Delsarte–Yudin bounds for 52 axes on ℝP² with the frame potential (1 − r²)^(5/2)

N = 52 undirected axes in ℝ³ act as classical particles. Two at an angle θ have the distance r = sin θ. The energy E sums (1 − r²)^(5/2) over all 1326 pairs, and E₀ is its minimum. Particles may coincide.

Bounds are rounded outwards (lower ones down, upper ones up). Gaps and the slack on the trial come from the printed bounds.

With t = cos²θ, a pair has f(t) = t^(5/2). The zonal polynomials of ℝP² are P₁ = (3t − 1)/2, P₂ = (35t² − 30t + 3)/8, P₃ = (231t³ − 315t² + 105t − 5)/16, P₄ = (6435t⁴ − 12012t³ + 6930t² − 1260t + 35)/128, P₅ = (46189t⁵ − 109395t⁴ + 90090t³ − 30030t² + 3465t − 63)/256, … By the addition theorem, each structure factor S_k = 1 + (1/26) Σ_pairs P_k(t) is a sum of squares. For h = Σ c_k P_k,
E = 1352 c₀ − 26 h(1) + Σ_pairs (f − h) + 26 Σ_(k≥1) c_k S_k,
so E₀ ≥ 1352 c₀ − 26 h(1) if h ≤ f and c₁, c₂, … ≥ 0. Numerically f = 0.167 + 0.521 P₁ + 0.281 P₂ + 0.0339 P₃ − 0.00316 P₄ + 0.000732 P₅ − 0.000242 P₆ + … The negative P₄ term rules out h = f.

Linear programs find h, and interval arithmetic proves h ≤ f. The dual optimum (uncertified) gives a particle w partners at each contact point t, and its first negative S_k shows the least degree worth trying next.
degree | t (w) with w ≥ 0.01 | f(t) | lower bound | next S_k ≤ −0.002 (k ≤ 30) | seconds
1 | 0.32 (51) | 0.058 | 76 | S₂ = −18 | 0.04
2 | 0 (22.6), 0.576 (28.4) | 0, 0.252 | 185.4 | S₃ = −15 | 0.04
3 | 0 (18.5), 0.429 (28.3), 1 (4.2) | 0, 0.121, 1 | 197.709 | S₅ = −2.1 | 0.05
5 | 0 (15.4), 0.044 (4), 0.438 (27.5), 1 (4.1) | 0, 0.0004, 0.127, 1 | 197.869 | S₉ = −1.2 | 0.05
9 | 0 (11.8), 0.019 (7.5), 0.437 (27.6), 1 (4.1) | 0, 5×10⁻⁵, 0.126, 1 | 197.870 | S₁₃ = −0.41 | 0.06
13 | 0 (10.8), 0.016 (8.5), 0.437 (27.6), 1 (4.1) | 0, 3×10⁻⁵, 0.126, 1 | 197.870 | S₁₇ = −0.26 | 0.07
18 | 0 (10.3), 0.013 (7.5), 0.029 (1.4), 0.437 (27.6), 1 (4.1) | 0, 2×10⁻⁵, 0.0001, 0.126, 1 | 197.870 | – | 0.08

The best of 300 descents puts the particles on 14 sites, to within r = 0.02: 5 sites holding 5, 6 sites holding 4 and 3 sites holding 1. Between sites t runs from 4×10⁻⁵ to 0.997. Its S_k start 4.0×10⁻⁵, 0.0012, 0.011, 13, 2.6, 1.1. Its verified energy gives 197.870 ≤ E₀ ≤ 198.336. Random positions average 221.00, so the correlation energy (the amount that the upper bound saves) is 22.66. Relative to the correlation energy, the gap is 540% at degree 1, 57% at 2, 2.8% at 3, 2.1% at 5, 2.1% at 9, 2.1% at 13 and 2.1% at 18.

A short certificate is exactly
h = 0.16557 + 0.5173 P₁ + 0.2792 P₂ + 0.0349 P₃ + 0.003 P₅,
with h ≤ f proved on 13 subintervals. It has h(1) = 0.99997 against f(1) = 1, so E₀ ≥ 197.851. Its slack on the trial is 0.485. From unrounded values, the S_k supply 45.5% of that, including S₃ (2.1%) and S₅ (41.5%). The table shares out the rest, assigning the trial's pairs to the nearest local minimum of f − h.
t | P₁, P₂, P₃, P₅ | f | h | pairs | share of slack
0 | −0.5, 0.375, −0.313, −0.246 | 0 | −0.00002 | 361 | 2.0%
0.049 | −0.427, 0.202, −0.037, 0.174 | 0.00053 | 0.00052 | 193 | 3.1%
0.439 | 0.159, −0.428, −0.004, −0.067 | 0.12769 | 0.12769 | 666 | 26.4%
1 | 1, 1, 1, 1 | 1.00000 | 0.99997 | 106 | 23.0%

The same h gives E₀ ≥ 0.082785N² − 0.499985N for every N.
N | lower | trial's sites × occupancy | upper
50 | 181.963 | 6×5 + 5×4 | 182.418
51 | 189.824 | 5×5 + 5×4 + 1×3 + 3×1 | 190.292
52 | 197.851 | 5×5 + 6×4 + 3×1 | 198.336
53 | 206.043 | 6×5 + 5×4 + 3×1 | 206.571
54 | 214.401 | 1×6 + 8×5 + 2×4 | 214.952

Must particles come close? If all pairs have r ≥ r₀, h ≤ f is only needed there, and degree 30 gives E ≥ 197.916 for r₀ = 0.05, E ≥ 198.136 for r₀ = 0.1 and E ≥ 198.699 for r₀ = 0.2. The last exceeds the upper bound, so every ground state has a pair with r < 0.2.